Temple and Schur bounds for Fe₄ as a three-armed star

All 4 sites are Fe³⁺ (s = 5/2). H = Σ J Sᵢ·Sⱼ over 3 bonds (model values, cm⁻¹):
J = 45 on 1–4
J = 40 on 1–3
J = 35 on 1–2
Bound E(S), the lowest energy of total spin S, and find the ground state's spin.

Bounds are rounded outwards (lower ones down, upper ones up), and the squared elements w and the terms of Schur's sum are rounded up. Errors and differences come from the printed numbers.

With S(…) summing spins, H is H₀ = 40 S₁·S(2,3,4) plus V = −5 S₁·S₂ + 5 S₁·S₄. If S(2,4) and S(2,3,4) have spins a and b, H₀ has Kambe's levels ε = −20 b(b+1) + 20 S(S+1) − 175. Piece by piece,
  −5 S₁·S₂ ≥ −5×(5/2)×(5/2) = −31.25
  5 S₁·S₄ ≥ −5×(5/2)×(5/2 + 1) = −43.75
So V ≥ −31.25 − 43.75 = −75.

By Weyl, a sector's nth level is at least its nth ε − 75; ρ is this bound for n = 2. Its first Kambe state has ⟨H⟩ = η ≥ E, where each bond of V adds J × projection factors × the dot product of the groups it joins. V's squared elements w to other states follow from 6j symbols, and only nonzero ones are listed. Temple gives E ≥ η − Σw/(ρ − η) if η < ρ. The Schur complement gives E ≥ L if L < ρ and Σ w/(ε − 75 − L) ≤ η − L.

S = 5, 21 multiplets: (a, b) = (5, 15/2) at ε = −850, (4, 13/2) at −550, (5, 13/2) at −550, (3, 11/2) at −290, …
  η = −850 − 5×(1/3)×(−85/4) + 5×(1/3)×(−85/4) = −850, and ρ = −625.
  To (4, 13/2) at −550: w = (−5 − 5)²×50/21 < 238.1
  Temple: E ≥ −850 − 238.1/225 ≥ −851.059.
  Schur: L = −851.054 works, as 238.1/226.054 ≤ 1.0533 ≤ 1.054.

S = 4, 24 multiplets: (a, b) = (4, 13/2) at ε = −750, (5, 13/2) at −750, (3, 11/2) at −490, (4, 11/2) at −490, …
  η = −750 − 5×(4/13)×(−75/4) + 5×(4/13)×(−75/4) = −750. The lowest ε is degenerate, so Weyl's E ≥ −825 stands.

Diagonalization certifies −850.79553 ≤ E(5) ≤ −850.79552. Errors from that upper end, relative to η − E ≈ −850 + 850.79552 = 0.79552, with Schur and Ritz keeping the lowest Kambe states exactly:
  Weyl: ≥ −925 (9328%)
  Temple: ≥ −851.059 (33%)
  1 state: ≥ −851.054 (32%), ≤ −850 (100%)
  3 states: ≥ −850.79608 (0.070%), ≤ −850.7918 (0.47%)
  6 states: ≥ −850.79553 (<0.01%), ≤ −850.79551 (<0.01%)
With the true second level, about −558.0, in place of ρ, Temple's formula would give −850 − 238.1/292 ≈ −850.815, an error of 2.4%.

For other spins Weyl gives E(3) ≥ −725 from (3, 11/2), E(6) ≥ −685 from (5, 15/2), E(2) ≥ −625 from (2, 9/2), and no less for the rest. So S = 5 is lowest, by between −825 + 850.79552 = 25.79552 and −750 + 850.79553 = 100.79553 cm⁻¹.